Exactly solvable pieces for the spin-1/2 Heisenberg model on the J₁–J₂–J₃ honeycomb lattice, J = (1, 1, 1/4)

Spins 1/2 sit on the infinite J₁–J₂–J₃ honeycomb lattice. Its 2D cell has two sites (A1, A2), and A2(−1,0) is A2 shifted by (−1,0) cells. Each cell's twelve bonds form three symmetry classes:
class 1, J₁ = 1: A1–A2, A1–A2(−1,0), A1–A2(0,−1) (first neighbours, making a connected net)
class 2, J₂ = 1: A1–A1(1,0), A1–A1(0,1), A1–A1(1,−1), A2–A2(1,0), A2–A2(0,1), A2–A2(1,−1) (second neighbours, making separate nets)
class 3, J₃ = 1/4: A1–A2(1,−1), A1–A2(−1,1), A1–A2(−1,−1) (third neighbours, making separate nets)
H = Σ J Sᵢ·Sⱼ counts each bond once, with ħ = 1. Bound the ground-state energy per site, e.

Decimal bounds are rounded outwards (lower ones down, upper ones up). Gaps and percentages come from the printed numbers.

Let cₖ be the mean of ⟨S·S⟩ over class k. The classes have 3/2, 3 and 3/2 bonds per site, so e = (3/2)c₁ + 3c₂ + (3/8)c₃. An operator inequality on a small piece, averaged over its symmetry copies, constrains c₁, c₂ and c₃ in any state. Minimizing e under such constraints gives a lower bound. A piece's sites are numbered as listed, and a sum of spins shares its letter with its quantum number.

Single bonds allow −3/4 ≤ c₁, c₂, c₃ ≤ 1/4, so e ≥ −117/32, with the optimum c = (−3/4, −3/4, −3/4).

Stars.
(a) On the nine-arm star {A1, A2, A1(1,0), A1(−1,0), A1(0,1), A1(0,−1), A2(−1,0), A2(0,−1), A1(1,−1), A1(−1,1)}, K = S₂+…+S₁₀ and T = S₁+K give S₁·K = (1/2)T(T+1) − (1/2)K(K+1) − 3/8, with minimum −11/4 at (K, T) = (9/2, 4) (next −9/4 at (7/2, 3), then −7/4 at (5/2, 2)). Its bonds 1–2, 1–7, 1–8 (class 1) and 1–3, 1–4, 1–5, 1–6, 1–9, 1–10 (class 2) give 3c₁ + 6c₂ ≥ −11/4, which the last optimum's −27/4 violates.
(b) On the twelve-arm star {A1, A2, A1(1,0), A1(−1,0), A1(0,1), A1(0,−1), A2(−1,0), A2(0,−1), A1(1,−1), A1(−1,1), A2(1,−1), A2(−1,1), A2(−1,−1)}, K = S₂+…+S₁₃ and T = S₁+K give S₁·K = (1/2)T(T+1) − (1/2)K(K+1) − 3/8, with minimum −7/2 at (K, T) = (6, 11/2) (next −3 at (5, 9/2), then −5/2 at (4, 7/2)). Its three class-1, six class-2 and three class-3 bonds give 3c₁ + 6c₂ + 3c₃ ≥ −7/2, which the last optimum's −9 violates.
By (a) and (b), e = (3/8)(3c₁ + 6c₂) + (1/8)(3c₁ + 6c₂ + 3c₃) ≥ −33/32 − 7/16 = −47/32, now at c = (−1/4, −1/3, −1/4).

Simplices.
(c) On the triangle {A1, A1(1,0), A1(1,−1)}, T = S₁+S₂+S₃ gives S₁·S₂ + S₁·S₃ + S₂·S₃ = (1/2)T(T+1) − 9/8, with minimum −3/4 at T = 1/2 (next 3/4 at 3/2). Its three bonds of class 2 give 3c₂ ≥ −3/4, which the last optimum's −1 violates.
(d) The triangle {A1, A2, A1(1,0)} has the levels of (c). Its bonds 1–2, 2–3 (class 1) and 1–3 (class 2) give 2c₁ + c₂ ≥ −3/4, which the last optimum's −5/6 violates.
(e) On the 5-site simplex {A1, A2, A1(1,0), A2(0,−1), A2(1,−1)}, T = S₁+…+S₅ gives (the sum of all pairs' products among S₁, S₂, S₃, S₄, S₅) = (1/2)T(T+1) − 15/8, with minimum −3/2 at T = 1/2 (next 0 at 3/2, then 5/2 at 5/2). Its bonds 1–2, 1–4, 2–3, 3–5 (class 1), 1–3, 2–4, 2–5, 4–5 (class 2) and 1–5, 3–4 (class 3) give 4c₁ + 4c₂ + 2c₃ ≥ −3/2, which the last optimum's −17/6 violates.
By (c), (d) and (e), e = (5/8)(3c₂) + (3/8)(2c₁ + c₂) + (3/16)(4c₁ + 4c₂ + 2c₃) ≥ −15/32 − 9/32 − 9/32 = −33/32, now at c = (−1/4, −1/4, 1/4).

Complete multipartite pieces gain nothing, as c = (−1/4, −1/4, 1/4) still satisfies all 28 inequalities kept for these pieces, which aren't listed here.

Pieces with weighted inner bonds.
(f) On the 6-site piece {A1, A2, A1(1,0), A1(0,1), A2(−1,0), A2(0,−1)}, K = S₃+S₄, L = S₅+S₆, M = K+L and T = S₁+S₂+M give S₁·S₂ + S₁·M + S₂·M + S₅·S₆ + S₃·S₄ = (1/2)T(T+1) − (1/2)M(M+1) + (1/2)L(L+1) + (1/2)K(K+1) − 9/4, with minimum −9/4 at (K, L, M, T) = (0, 0, 0, 0), (0, 1, 1, 0) and (1, 1, 2, 1) (next −5/4), up to swapping like groups of sites. Its five class-1 and six class-2 bonds give 5c₁ + 6c₂ ≥ −9/4, which the last optimum's −11/4 violates.
(g) On the three-triangle windmill {A1, A1(1,0), A1(0,1), A1(−1,0), A1(−1,1), A1(0,−1), A1(1,−1)}, K = S₂+S₃, L = S₄+S₅, M = S₆+S₇, N = K+L+M and T = S₁+N give 2S₁·N + S₆·S₇ + S₄·S₅ + S₂·S₃ = T(T+1) − N(N+1) + (1/2)M(M+1) + (1/2)L(L+1) + (1/2)K(K+1) − 3, with minimum −13/4 at (K, L, M, N, T) = (0, 0, 1, 1, 1/2), (0, 1, 1, 2, 3/2) and (1, 1, 1, 3, 5/2) (next −9/4), up to swapping like groups of sites. Its nine bonds of class 2, counted with their weights, give 15c₂ ≥ −13/4, which the last optimum's −15/4 violates.
(h) On the 7-site piece {A1, A2, A1(1,0), A1(0,1), A2(0,−1), A1(1,−1), A2(1,−1)}, K = S₁+S₂+S₃, L = S₅+S₆+S₇, M = S₄+L and T = K+M give 6K·M + 7(S₅·S₆ + S₅·S₇ + S₆·S₇) + 7(S₁·S₂ + S₁·S₃ + S₂·S₃) = 3T(T+1) − 3M(M+1) + (7/2)L(L+1) + (1/2)K(K+1) − 63/4, with minimum −33/2 at (K, L, M, T) = (1/2, 1/2, 1, 1/2) and (3/2, 3/2, 2, 1/2) (next −15 at (3/2, 1/2, 1, 1/2)). Its seven class-1, eight class-2 and three class-3 bonds, counted with their weights, give 46c₁ + 50c₂ + 18c₃ ≥ −33/2, which the last optimum's −39/2 violates.
By (f), (g) and (h), e = (13/120)(5c₁ + 6c₂) + (157/1800)(15c₂) + (1/48)(46c₁ + 50c₂ + 18c₃) ≥ −39/160 − 2041/7200 − 11/32 = −6271/7200, now at c = (−19/100, −13/60, 461/2700).

Trial states give upper bounds.
Point the spins in a plane, with A1 at 0°, A2 at 70°, and turn them by 140° and 250° per cell along the two axes. Then c₁ = (1/6)cos 70° + (1/12)cos 180°, c₂ = (1/6)cos 110° + (1/12)cos 140° and c₃ = (1/6)cos 40° + (1/12)cos 180°, so e ≤ −0.3853.
Put A2 down and A1 up, reversing with each step along the second axis. Then 2 of 3, 4 of 6 and 0 of 3 bonds are antiparallel, so c = (−1/12, −1/12, 1/4) and e ≤ −9/32 = −0.28125.
On each antiparallel bond, with i up and j down, now apply exp(−2iθ SˣᵢSʸⱼ), and write s = sin θ, u = cos θ. These gates commute, and a partner of spin S shortens a site's mean spin by u^(2S). Summing 2S over a site's partners gives m = 6. With g = uᵐ⁻¹, a gated bond's ⟨S·S⟩ is multiplied by gᵢgⱼ + s(gᵢ + gⱼ), and any other's by u^(2S) for each partner that its ends don't share:
  c₁ = (1/12)u⁴ − (1/6)u¹⁰ − (1/3)su⁵
  c₂ = (1/12)u⁶ − (1/6)u¹⁰ − (1/3)su⁵
  c₃ = (1/12)u⁴ + (1/6)u⁸
At s = 0.25, c ≈ (−0.11837, −0.12295, 0.20199) and e ≤ −0.4706.
Or isolate the tetrahedron {A1, A2(−1,1), A1(0,1), A2(−1,0)}, repeated by (1,0) and (1,−2). Rotation-averaged ground states make all other bonds vanish. On {A1, A2(−1,1), A1(0,1), A2(−1,0)}, K = S₁+S₂, L = S₃+S₄ and T = K+L give K·L + (1/4)S₃·S₄ + (1/4)S₁·S₂ = (1/2)T(T+1) − (3/8)L(L+1) − (3/8)K(K+1) − 3/8, with minimum −15/8 at (K, L, T) = (1, 1, 0). So e ≤ (−15/8)/4 = −15/32 = −0.46875.

Each row keeps the pieces above it, except in the last column. Gaps run from the exact fractions above to the −0.4706 of the gated state, relative to its magnitude.
pieces added | inequalities kept for these pieces (the strongest for each left side) | e ≥ | gap | e ≥ from these and single bonds
single bonds | 6 | −3.6563 | 677% | −3.6563
stars | 22 | −1.4688 | 212% | −1.4688
simplices | 7 | −1.0313 | 119% | −1.0313
complete multipartite pieces | 28 | −1.0313 | 119% | −1.1563
pieces with weighted inner bonds | 585 | −0.8710 | 85% | −0.8710
The last column also rests on:
  4c₂ ≥ −2, from equal weights on the square {A1, A1(1,0), A1(0,1), A1(1,−1)} (opposite corners first)
  3c₁ + 5c₂ + c₃ ≥ −7/4, from equal weights on the triangular bipyramid {A1, A2, A1(1,0), A1(0,1), A1(1,−1)}
  for complete multipartite pieces, e = (1/8)(−c₃) + (1/8)(4c₂) + (1/2)(3c₁ + 5c₂ + c₃) ≥ −1/32 − 1/4 − 7/8 = −37/32
Of the inequalities kept in all rows together, 632 aren't printed above, as no bound in the table needs them.

So −0.8710 ≤ e ≤ −0.4706. The gated state leaves slack 0.9205 in (f), 1.4058 in (g) and 8.5433 in (h). Multiplied by 13/120, 157/1800 and 1/48, that is 25%, 31% and 44% of the gap of 0.4004. With e ≤ −0.4706, single bonds and the lettered inequalities force c₁ ≥ −0.398; −0.217 ≤ c₂ ≤ 0.046.

Varying J₂ alone also uses:
  9c₁ + 3c₂ ≥ −3, from weights 3 (1–2, 1–3, 1–4) and 1 (2–3, 2–4, 3–4) on the tetrahedron {A1, A2, A2(−1,0), A2(0,−1)}
  12c₁ + 5c₂ + 4c₃ ≥ −19/4, from weights 4 (1–2, 1–3, 1–4, 1–5) and 1 (2–3, 2–4, 2–5, 3–4, 3–5) on the triangular bipyramid {A1, A2, A2(0,−1), A2(−1,0), A2(1,−1)}
  7c₁ + 4c₂ ≥ −9/4, from weights 3 (1–2) and 1 (1–3, 1–4, 1–5, 1–6, 2–3, 2–4, 2–5, 2–6) on the 6-site piece {A1, A2, A1(1,0), A1(0,1), A2(−1,0), A2(0,−1)}
The bound is then a broken line:
J₂ | optimal c | e ≥
0 to 19/96 | (−5/12, 1/4, −1/4) | −23/32 + (3/4)J₂
19/96 to 1/3 | (−19/52, 5/52, −11/52) | −261/416 + (15/52)J₂
1/3 to 11/28 | (−7/20, 1/20, −3/20) | −93/160 + (3/20)J₂
11/28 to 227/504 | (−39/116, 3/116, −15/116) | −513/928 + (9/116)J₂
227/504 to 203/360 | (−9/44, −9/44, 23/132) | −85/352 − (27/44)J₂
203/360 to 2 | (−19/100, −13/60, 461/2700) | −1591/7200 − (13/20)J₂